The form factor and mean inverse square radius of a quark pair in the Cornell potential, for l = 1

One particle moves in the 3D continuum with H = −½∇² + V, where V = −1/r + r. Its lowest state with angular momentum l = 1 is ψ, with energy E₀. Enclose the form factor F = ⟨sin(qr)/(qr)⟩ at q = 1 and the mean inverse square radius ⟨1/r²⟩, using trial functions that are r exp(−κr) times a polynomial of n terms. Bounds are rounded outwards. Widths are taken from the printed bounds; other table entries, intermediate steps and diagnostics use unrounded values.

The bound τ is rounded up, except where it multiplies another number. The table's energies E and the margin after “within” are rounded up too.

As r is convex in 1/r, it lies above its tangent at r = 2, 4 − 4/r. So V ≥ 4 − 5/r, and the second l = 1 level is at least β = 4 − 5²/18 = 47/18 ≈ 2.611.

Take the radial trial function φ = g = r exp(−7r/5). Averages over the density g²r² are [rᵏ] = (k + 4)!/(24×(14/5)ᵏ). Hφ = hg, with h = 9/(5r) − 49/50 + r. So E = [h] = 63/50 − 49/50 + 25/14 = 723/350 ≈ 2.0657, and [h²] = 1323/625 − 3087/1250 + 11401/2500 − 7/2 + 375/98 = 555431/122500 ≈ 4.53413, which before rounding leaves the variance σ² ≈ 0.26696. By Temple and Eckart, φ's angle to ψ has tan θ ≤ τ = σ/(β − E) = 0.51668/0.54540 ≈ 0.948.

Expanding ⟨ψ|A|φ⟩ about either state shows that their means differ by at most τ(Δ + Δ_ψ), where Δ and Δ_ψ are the standard deviations of A in φ and ψ. For A = sin(r)/(r), φ has ⟨A⟩ ≈ 0.5398 and ⟨A²⟩ ≈ 0.37699, so Δ = 0.2927. The gap limits ψ's spread: Aψ's excited part has the energy ½⟨A′²⟩, so Δ_ψ² ≤ ⟨A′²⟩/(2(β − E)) ≤ 0.4788², as |A′| ≤ 1/2. So ⟨A⟩ ≤ 0.5398 + 0.9473×(0.2927 + 0.4788) ≈ 1.271, and likewise ⟨A⟩ ≥ −0.192. Trivially, also ⟨A⟩ ≤ 1.

For A = 1/r², Hardy's inequality for l = 1 gives A ≤ 8T/9. For l = 1, the kinetic energy T obeys T/2 − 1/r ≥ −1/4, so T ≤ 2(H + 1/4). The error δ = φ − ψ cos θ has ‖δ‖² ≤ τ²/(1 + τ²) = 0.473 and, by Temple, ⟨δ|H − E₀|δ⟩ = E − E₀ ≤ σ²/(β − E) = 0.48947. So ⟨δ|T|δ⟩ ≤ 2(0.489 + 0.473×2.316) ≈ 3.17. In φ, ⟨A⟩ = 49/75 ≈ 0.6533, and since √⟨A⟩ is a norm, cos θ √⟨A⟩ in ψ is within 1.68 of 0.8083. That gives [0.0, 11.8].

Each row takes the round κ with the least τ, in a range set by a numerical estimate of ⟨r⟩, with round coefficients up to n = 2 and Ritz vectors beyond, all evaluated in exact rationals. The times leave out the search:
n | κ | ms | E | σ | τ | F in φ | in ψ | ⟨1/r²⟩ in φ | in ψ
1 | 7/5 | 0.5 | 2.06572 | 0.517 | 0.948 | 0.5398 | [−0.20, 1.00] | 0.6533 | [0.0, 11.8]
2 | 2 | 0.5 | 1.99075 | 0.208 | 0.335 | 0.6012 | [0.367, 0.835] | 0.6914 | [0.01, 2.70]
3 | 5/2 | 0.9 | 1.97701 | 0.0923 | 0.146 | 0.6168 | [0.518, 0.715] | 0.6801 | [0.24, 1.36]
4 | 3 | 2 | 1.97447 | 0.0532 | 0.0836 | 0.6228 | [0.567, 0.679] | 0.6823 | [0.40, 1.04]
6 | 9/4 | 3 | 1.97423 | 0.00775 | 0.0122 | 0.6233 | [0.615, 0.632] | 0.6824 | [0.637, 0.729]
8 | 7/2 | 4 | 1.97422 | 0.000989 | 0.00156 | 0.6233 | [0.6223, 0.6244] | 0.6824 | [0.676, 0.689]
12 | 3 | 6 | 1.97422 | 1.24×10⁻⁵ | 1.95×10⁻⁵ | 0.623345 | [0.623332, 0.623359] | 0.68237 | [0.68229, 0.68245]

The last intervals are 0.0043% and 0.023% of their middles wide. Finite differences (uncertified) give F = 0.6233 and ⟨1/r²⟩ = 0.6824, and the rest of the spectrum from 3.34, so β keeps 47% of the gap. The worked φ's true tan θ is 0.22, against 0.95. For F, the true Δ_ψ is 0.219, against the last row's bound of 0.444.